Weighted cluster bounds for the attractive Hubbard model on the diamond lattice at n = 1/3

Spin-½ electrons move on an infinite three-dimensional lattice with sites A and B in each cell. Each cell's bonds, with the far end's cell offset in brackets, are A–B, B–A(1,0,0), B–A(0,1,0), B–A(0,0,1). Each site has four bonds.

  H = −Σ_bonds t T_ij + Σ_sites U d_i,

with T_ij = Σ_σ (c†_iσ c_jσ + h.c.), n_i = n_i↑ + n_i↓ and d_i = n_i↑ n_i↓. Here t = 1 and U = −8. There are n = 1/3 electrons per site, or 2/3 per cell, and e is the ground-state energy per site. How well do clusters of 2 to 8 sites, and stars, bound e from below?

Bounds are rounded outwards (lower ones down, upper ones up), and levels are rounded down unless marked “about”; a tiny safety margin can shift even round values. Unless stated otherwise, gaps and percentages come from the printed numbers.

Single bonds. Sharing each site's terms equally among its bonds writes H as a sum of two-site operators h.
  4 per cell: h = −T_12 − 2(d_1 + d_2). Its covalent and even ionic singlets form [[0, −2], [−2, −2]]. With N = 0 to 4 electrons the lowest levels are 0, −1, −1 − √5 ≥ −3.2361, −3 and −4.
A bond holds N = 2/3 on average, and the cheapest mixture has N = 0 and 2, with weights 2/3 and 1/3, so e ≥ 2 × [2/3 × (0) + 1/3 × (−3.2361)] = −2.1574.

Stars. Give each site its own terms, with μ = −4.5, and half of each of its bonds. Its neighbours then enter through a single orbital 2, with hopping ½√(Σt²).
  Σt² = 4 × 1², so h = −T_12 − 8 d_1 + 4.5 n_1, with lowest levels 0, 2.25 − 0.25√97 ≥ −0.2123, −0.5358, 2.75 − 0.25√65 ≥ 0.7344 and 1 for N = 0 to 4.
So e ≥ [2 × (−0.5358) − 4.5 × 2/3]/2 = −2.0358.

Upper bounds come from trial states. Uncorrelated sites, filled at random so as to minimize just the on-site terms, have energy −4/3. A BCS state (on-site pair amplitudes up to 0.33) gives e ≤ −1.5962. Separate rods holding 3/4 of the bonds, in matrix-product states of bond dimension 50, give e ≤ −1.5593. A gap is the distance from a lower bound to −1.5962, relative to the energy −4/3 + 1.5962 ≈ 0.2629 gained over the uncorrelated sites.

Anderson's clusters. Averaging a ground state over the lattice's symmetries keeps its energy and gives equivalent terms equal means. All sites are equivalent. So if a cluster operator h has the same total coefficient, for each type of term, as one cell of H − μ Σ n_i, then 2e − (2/3)μ = ⟨h⟩, which is at least the lowest level λ of h over all sectors of particle number and Sᶻ. Each bound has its own best μ, and a cluster's means refer to a mixture of the lowest states of h with the right density. The table gives the lower bound on e when each total is shared equally, and when the shares are optimized. Sites are named by position, so B100 is site B of cell (1,0,0).
row | sites | shape | bonds | largest sector | equal weights | optimized | gap | seconds
(a) | A000 B000 A001 | path | 2 | 9 | −2.1265 | −2.0001 | 154% | <0.1
(b) | A000 B000 A001 A010 | star | 3 | 36 | −2.1947 | −1.9124 | 120% | <0.1
(c) | A000 B000 A001 A010 A100 | star | 4 | 100 | −2.2835 | −1.8539 | 98% | <0.1
(d) | B000 A001 B001 A010 B010 A011 | 6-ring | 6 | 400 | −1.8949 | −1.8949 | 114% | 0.1
(e) | A000 B000 A001 B001 A010 A100 | tree | 5 | 400 | −2.2493 | −1.8286 | 88% | 0.3
(f) | A001 B001 B010 A011 B100 A101 A110 | 6-ring, one dangling site | 7 | 1225 | −1.9232 | −1.8366 | 91% | 0.9
(g) | A001 B001 A002 B010 A011 B011 A101 | tree | 6 | 1225 | −2.1756 | −1.7953 | 76% | 1
(h) | B000 A001 B001 A010 B010 B100 A101 A110 | 8-ring | 8 | 4900 | −1.8713 | −1.8713 | 105% | 1
(i) | A011 B011 A012 A021 B101 B110 A111 B111 | tree | 7 | 4900 | −2.1664 | −1.7617 | 63% | 3
With equal weights (b), (c), (e), (f), (g) and (i) each lose to some smaller cluster. Optimized, (c) with 5 sites beats every equal-weight row. At equal size, optimized (e) beats (d), (g) beats (f) and (i) beats (h) despite having fewer bonds.

Number the sites as listed, from 1. Row (a) has bonds 12 23. Its optimized weights, at μ = −6, round to
  h = −4(T_12 + T_23)/2 − 4(d_1 + d_3)/2 − 12 d_2 + 4(n_1 + n_3)/2 + 8 n_2.
With 0, 1, 2, … electrons the lowest levels are about 0.000, 0.88, 0.000, 1.49, 1.75, 6.54, 8.00. The proved minimum gives e ≥ [−0.0001 − 6 × 2/3]/2 ≥ −2.0001.

Row (c) has bonds 12 23 24 25. Its optimized weights, at μ = −5.56, round to
  h = −4(T_12 + T_23 + T_24 + T_25)/4 − 4.88(d_1 + d_3 + d_4 + d_5)/4 − 11.12 d_2 + 4(n_1 + n_3 + n_4 + n_5)/4 + 7.12 n_2.
The levels are about 0.000, 0.40, −0.001, 0.71, 0.61, 1.37, 1.25, 2.10, 1.93, 5.60, 6.24. The proved minimum gives e ≥ [−0.0013 − 5.56 × 2/3]/2 ≥ −1.8540. A separate certificate, not shown, has less rounded coefficients, and its own minimum over all particle numbers gives −1.8539.

Row (e) has bonds 12 23 25 26 34. Its optimized weights, at μ = −5.43, round to
  h = −2.53(T_12 + T_25 + T_26)/3 − 1.19 T_23 − 0.28 T_34 − 3.16(d_1 + d_5 + d_6)/3 − 10.26 d_2 − 2.75 d_3 + 0.17 d_4 + 2.45(n_1 + n_5 + n_6)/3 + 6.48 n_2 + 1.92 n_3 + 0.01 n_4.
The levels are about 0.000, −0.039, −0.037, −0.038, 0.09, 0.42, 0.54, 0.90, 1.02, 1.64, 1.89, 5.23, 5.72. The proved minimum gives e ≥ [−0.0388 − 5.43 × 2/3]/2 = −1.8294. A separate certificate with less rounded coefficients gives −1.8286.

Row (i) has bonds 12 23 24 27 57 67 78. In its certificate, at μ = −5.01, h is the sum over rows of the coefficient times the average of the operators.
operators | equal share | mean at equal shares (uncertified) | optimized coefficient, rounded
T_ij, total −4:
  T_12, T_23, T_24, T_57, T_67, T_78 | 6/7 | 0.61 | −2.73
  T_27 | 1/7 | 0.98 | −1.27
d_i, total −16:
  d_1, d_3, d_4, d_5, d_6, d_8 | 3/4 | 0.03 | −2.73
  d_2, d_7 | 1/4 | 0.33 | −13.27
n_i, total 10.02:
  n_1, n_3, n_4, n_5, n_6, n_8 | 3/4 | 0.14 | 1.87
  n_2, n_7 | 1/4 | 0.93 | 8.15
The levels are about 0.00, 0.08, −0.184, −0.06, −0.183, 0.02, −0.09, 0.12, 0.02, 0.24, 0.13, 0.38, 0.26, 1.24, 1.35, 3.78, 4.04. The proved minimum gives e ≥ [−0.1836 − 5.01 × 2/3]/2 = −1.7618. A separate certificate with less rounded coefficients gives −1.7617. Equal weights let ⟨n_2⟩ exceed ⟨n_1⟩ by 0.79, and the optimum brings both to about 0.33.

Reweighting (i) gains 0.4047, or 71% of its gap at equal weights. By the unrounded bounds of separate runs, reweighting only n_i gives 63% of that gain, only d_i gives 43% and only T_ij gives 6%. Reweighting all but n_i gives 44%, all but d_i gives 63% and all but T_ij gives 90%.

The gap 0.1655 of (i) splits among the terms of H by the difference of their uncertified means:
term | coefficient per site | mean in the bound | in the best trial state | part of the gap
T_ij | −2 | 0.4349 | 0.2494 | 0.3710
d_i | −8 | 0.1115 | 0.1372 | −0.2056
These approximate parts add up to 0.1654.

Result: −1.7617 ≤ e ≤ −1.5962, a gap of 63%. The lower bound comes from the separate certificate for row (i).